The anatomy of a DQG certificate for dimethyl disulfide (CH₃SSCH₃) with S1–S2 at 2.4 Å, (6e, 6o)

The model geometry is C2, with these bond lengths in Å: C1–S1, C2–S2 1.83; S1–S2 2.03; C1–H1, C2–H4 1.08; C1–H2, C2–H6 1.09; C1–H3, C2–H5 1.08. Angles: S2–S1–C1 102°, H1–C1–S1 109°, H2–C1–S1 110°, H3–C1–S1 106°. Dihedrals: C2–S2–S1–C1 90°, S2–S1–C1–H1 56°, H2–C1–S1–S2 −65°, H3–C1–S1–S2 175°. From there S1–S2 is set to 2.4 Å, the pieces moving rigidly. H is the Coulomb Hamiltonian of 6 electrons in the 6 natural orbitals of a ¹A CASSCF/6-31G solution, with 22 inner orbitals (11 a, 11 b) kept full. This finite model is defined by its integrals in double precision, and its lower bounds say nothing about the continuum.

Orbitals (C2 labels; main atomic weights):
1 (a): σ(C1–H1, C2–H4); C 2p 48%, H1/H4 1s 42%
2 (b): σ(C1–H1, C2–H4); C 2p 47%, H1/H4 1s 41%
3 (a): σ(S1–S2); S 3p 97%
4 (b): σ*(S1–S2); S 3p 93%
5 (b): σ*(C1–H1, C2–H4); H1/H4 1s 55%, C 2p 29%
6 (a): σ*(C1–H1, C2–H4); H1/H4 1s 55%, C 2p 30%

The determinant Φ with occupations |222000⟩ lies at −874.1336 hartree. E is H's lowest singlet eigenvalue, in millihartree (mEh) from there, and −E will be called the correlation energy. Which spin and symmetry blocks of the D, Q and G conditions carry the lower bound, and which squares hold its slack?

Energy bounds are rounded outwards (lower ones down, upper ones up). The gaps and percentages that follow come from the printed numbers, except the channels' shares in Φ and Ψ, which are rounded to add up to 100%.

⟨H⟩ is linear in the one- and two-electron density matrices (the moments), so its minimum under conditions that every state obeys is a lower bound, here certified in interval arithmetic. The minimizing moments are called the optimum. With annihilators a, occupations n = a†a and their total N, ⟨B†B⟩ ≥ 0 for any linear combination B of monomials aa (D), a†a† (Q) or a†a (G). For aaa (T1) or a†aa (T2), the three-electron terms cancel in ⟨B†B + BB†⟩ ≥ 0. T2′ is ⟨B†B + CC†⟩ ≥ 0, where C is of type a†aa and B adds single annihilators to it. The moments are spin-invariant, and obey the sum rules ⟨X(N − 6)⟩ = ⟨XS_z⟩ = 0 for X = 1 or a†a. So the 6 electrons form 6 singlet and 9 triplet pairs, as do the 6 holes. The singlet operators are P(p,q) = (a_p↑a_q↓ + a_q↑a_p↓)/√2, P(p,p) = a_p↑a_p↓ and C(p,q) = (a†_p↑a_q↑ + a†_p↓a_q↓)/√2, and the triplets are represented by R(p,q) = a_p↑a_q↑ and M(p,q) = a†_p↑a_q↓. Each condition thus splits into a singlet and a triplet channel, which are matrices with a row for each operator.

Full CI (92 ¹A functions) gives a state Ψ with the leading weights |222000⟩ 0.928, |220200⟩ 0.055, |112011⟩ 0.0079, |202020⟩ 0.0020, |202002⟩ 0.0020, |022020⟩ 0.0020 and occupations 1.983, 1.983, 1.888, 0.112, 0.017, 0.017. Ψ proves E ≤ −63.1255 and is numerically exact, so a lower bound's gap to that is its own slack. DQG gives E ≥ −63.1774 in 0.07 s, a gap of 0.0519 mEh, or 0.082% of the correlation energy.

The multipliers found write H − L = Σ w B†B, with L the bound and w ≥ 0 in mEh, up to the sum rules and the spin average. So in Φ the squares add up to −L = 63.1774 mEh. These are the largest, with the leading terms of each normalized B (all such details are uncertified).
block | terms of B that annihilate Φ | its other terms | w | ⟨B†B⟩ in Φ | product
G singlet B | 0.95 C(3,4) + … | 0.23 C(4,3) | 367 | 0.052 | 19.1
G singlet A | 0.67 C(2,5) + 0.67 C(1,6) − 0.17 C(4,4) + … | −0.17 C(3,3) + 0.09 C(2,2) + 0.09 C(1,1) + 0.06 C(5,2) + 0.06 C(6,1) + … | 1136 | 0.0077 | 8.75
G singlet B | 0.56 C(2,6) + 0.56 C(1,5) − 0.28 C(5,6) + … | 0.06 C(4,3) + 0.05 C(6,2) + 0.05 C(5,1) | 900 | 0.0093 | 8.37
G triplet B | 0.96 M(3,4) + … | −0.23 M(4,3) | 99.4 | 0.055 | 5.47
That is 66% of the sum.

In Ψ they add up to the gap, and the bound would be exact if every B annihilated Ψ. These are the largest there.
block | terms of B that annihilate Φ | its other terms | w | ⟨B†B⟩ in Ψ | product
G singlet B | 0.95 C(3,4) + … | 0.23 C(4,3) | 367 | 0.000053 | 0.0195
G singlet B | 0.56 C(2,6) + 0.56 C(1,5) − 0.28 C(5,6) + … | 0.06 C(4,3) + 0.05 C(6,2) + 0.05 C(5,1) | 900 | 0.0000080 | 0.00720
G singlet A | 0.67 C(2,5) + 0.67 C(1,6) − 0.17 C(4,4) + … | −0.17 C(3,3) + 0.09 C(2,2) + 0.09 C(1,1) + 0.06 C(5,2) + 0.06 C(6,1) + … | 1136 | 0.0000052 | 0.00591
G singlet B | 0.41 C(2,6) + 0.41 C(1,5) + 0.40 C(1,2) + … | 0.04 C(6,2) + 0.04 C(5,1) + … | 1442 | 0.0000030 | 0.00433
That is 71% of the sum.

Each channel's share of those two sums, over all its squares before rounding, and the bound without it:
channel | rows | in Φ | in Ψ | E ≥ without it | factor on the gap
D singlet | 21 | 10% | 3% | −63.2347 | ×2.10
D triplet | 15 | < 1% | 2% | −63.1846 | ×1.14
Q singlet | 21 | 10% | 10% | −63.2724 | ×2.83
Q triplet | 15 | < 1% | 1% | −63.1782 | ×1.02
G singlet | 36 | 65% | 73% | −83.4 | ×391
G triplet | 36 | 15% | 11% | −63.2636 | ×2.66

Without the G singlet, the optimum violates G, for example on orbitals 1 [σ(C1–H1, C2–H4)], 3 [σ(S1–S2)], 4 [σ*(S1–S2)] and 5 [σ*(C1–H1, C2–H4)]. Take B₁ = a†₄↑a₃↑, B₂ = a†₃↓a₄↓ and B₃ = a†₁↑a₅↑.
rounded mean of | Ψ | optimum
B₁†B₁ = n₃↑(1−n₄↑) = n₃↑ − n₃↑n₄↑ | 0.944 | 0.944
B₂†B₂ = (1−n₃↓)n₄↓ = n₄↓ − n₃↓n₄↓ | 0.056 | 0.056
B₃†B₃ = (1−n₁↑)n₅↑ = n₅↑ − n₁↑n₅↑ | 0.004 | 0.014
B₁†B₂ = a†₃↑a₄↑a†₃↓a₄↓ = a†₃↑a†₃↓a₄↓a₄↑ | −0.229 | −0.230
B₁†B₃ = a†₃↑a₄↑a†₁↑a₅↑ = −a†₁↑a†₃↑a₅↑a₄↑ | −0.005 | −0.112
B₂†B₃ = a†₄↓a₃↓a†₁↑a₅↑ = −a†₁↑a†₄↓a₅↑a₃↓ | 0.002 | −0.005
For B = B₁ + 2B₂ + 2B₃, the last column gives ⟨B†B⟩ = 0.944 + 4×0.056 + 4×0.014 − 4×0.230 − 4×0.112 − 8×0.005 = −0.184, against 0.264 in Ψ.

Without the Q singlet, the optimum violates Q, for example on orbitals 1, 2 [σ(C1–H1, C2–H4)], 3 [σ(S1–S2)] and 4 [σ*(S1–S2)]. Take B₁ = a†₁↑a†₂↓ and B₂ = a†₃↑a†₄↓.
rounded mean of | Ψ | optimum
B₁†B₁ = (1−n₁↑)(1−n₂↓) = 1 − n₁↑ − n₂↓ + n₁↑n₂↓ | 0.004 | 0.008
B₂†B₂ = (1−n₃↑)(1−n₄↓) = 1 − n₃↑ − n₄↓ + n₃↑n₄↓ | 0.000 | 0.000
B₁†B₂ = a₂↓a₁↑a†₃↑a†₄↓ = a†₃↑a†₄↓a₂↓a₁↑ | 0.000 | 0.009
In the last column B₂ has a mean square of about zero, which by Cauchy–Schwarz leaves no room for such a cross term. For B = B₁ − B₂, ⟨B†B⟩ = 0.008 + 0.000 − 2×0.009 = −0.010, against 0.004 in Ψ.

Without the G triplet, the optimum violates G, for example on orbitals 1, 2 [σ(C1–H1, C2–H4)], 3 [σ(S1–S2)] and 4 [σ*(S1–S2)]. Take B₁ = a†₄↑a₃↓, B₂ = a†₃↑a₄↓ and B₃ = a†₁↑a₂↓.
rounded mean of | Ψ | optimum
B₁†B₁ = n₃↓(1−n₄↑) = n₃↓ − n₃↓n₄↑ | 0.9440 | 0.9439
B₂†B₂ = (1−n₃↑)n₄↓ = n₄↓ − n₃↑n₄↓ | 0.0557 | 0.0557
B₃†B₃ = (1−n₁↑)n₂↓ = n₂↓ − n₁↑n₂↓ | 0.0042 | 0.0016
B₁†B₂ = a†₃↓a₄↑a†₃↑a₄↓ = −a†₃↑a†₃↓a₄↓a₄↑ | 0.2293 | 0.2292
B₁†B₃ = a†₃↓a₄↑a†₁↑a₂↓ = a†₁↑a†₃↓a₄↑a₂↓ | 0.0000 | 0.0002
B₂†B₃ = a†₄↓a₃↑a†₁↑a₂↓ = a†₁↑a†₄↓a₃↑a₂↓ | 0.0000 | −0.0032
For B = B₁ − 4B₂ − 3B₃, the last column gives ⟨B†B⟩ = 0.9439 + 16×0.0557 + 9×0.0016 − 8×0.2292 − 6×0.0002 − 24×0.0032 = −0.0621, against 0.0386 in Ψ.

Without the D singlet, the optimum violates D, for example on orbitals 3 [σ(S1–S2)], 4 [σ*(S1–S2)] and 5, 6 [σ*(C1–H1, C2–H4)]. Take B₁ = a₆↑a₅↓ and B₂ = a₄↓a₃↑.
rounded mean of | Ψ | optimum
B₁†B₁ = n₅↓n₆↑ | 0.004 | 0.006
B₂†B₂ = n₃↑n₄↓ | 0.000 | 0.000
B₁†B₂ = a†₅↓a†₆↑a₄↓a₃↑ | 0.000 | −0.008
In the last column B₂ has a mean square of about zero, which by Cauchy–Schwarz leaves no room for such a cross term. For B = B₁ + B₂, ⟨B†B⟩ = 0.006 + 0.000 − 2×0.008 = −0.010, against 0.004 in Ψ.

Without the D triplet, the optimum violates D, for example on orbitals 1, 2 [σ(C1–H1, C2–H4)], 3 [σ(S1–S2)] and 5, 6 [σ*(C1–H1, C2–H4)]. Take B₁ = a₆↑a₃↑, B₂ = a₆↑a₁↑ and B₃ = a₅↑a₂↑.
rounded mean of | Ψ | optimum
B₁†B₁ = n₃↑n₆↑ | 0.00802 | 0.00630
B₂†B₂ = n₁↑n₆↑ | 0.00432 | 0.00256
B₃†B₃ = n₂↑n₅↑ | 0.00429 | 0.00247
B₁†B₂ = n₆↑a†₃↑a₁↑ | 0.00033 | 0.00173
B₁†B₃ = a†₃↑a†₆↑a₅↑a₂↑ | 0.00035 | −0.00002
B₂†B₃ = a†₁↑a†₆↑a₅↑a₂↑ | −0.00427 | −0.00247
For B = B₁ − 3B₂ − 3B₃, the last column gives ⟨B†B⟩ = 0.00630 + 9×0.00256 + 9×0.00247 − 6×0.00173 + 6×0.00002 − 18×0.00247 = −0.00315, against 0.00457 in Ψ.

Dropping a single symmetry block of G gives these lower bounds, and factors on the gap.
symmetry | rows | singlet | triplet
A | 18 | −64.946 (×35.1) | −63.2002 (×1.44)
B | 18 | −83.4 (×391) | −63.2297 (×2.01)

Adding three-index channels to DQG, one at a time:
added | rows | E ≥ | gap closed | seconds
T1 doublet | 70 | −63.1493 | 54% | 0.1
T1 quartet | 20 | −63.1725 | 9.4% | 0.08
T2′ doublet | 222 | −63.1257 | 99.6% | 0.5
T2′ quartet | 90 | −63.1514 | 50% | 0.1
all four | 402 | −63.1257 | 99.6% | 0.7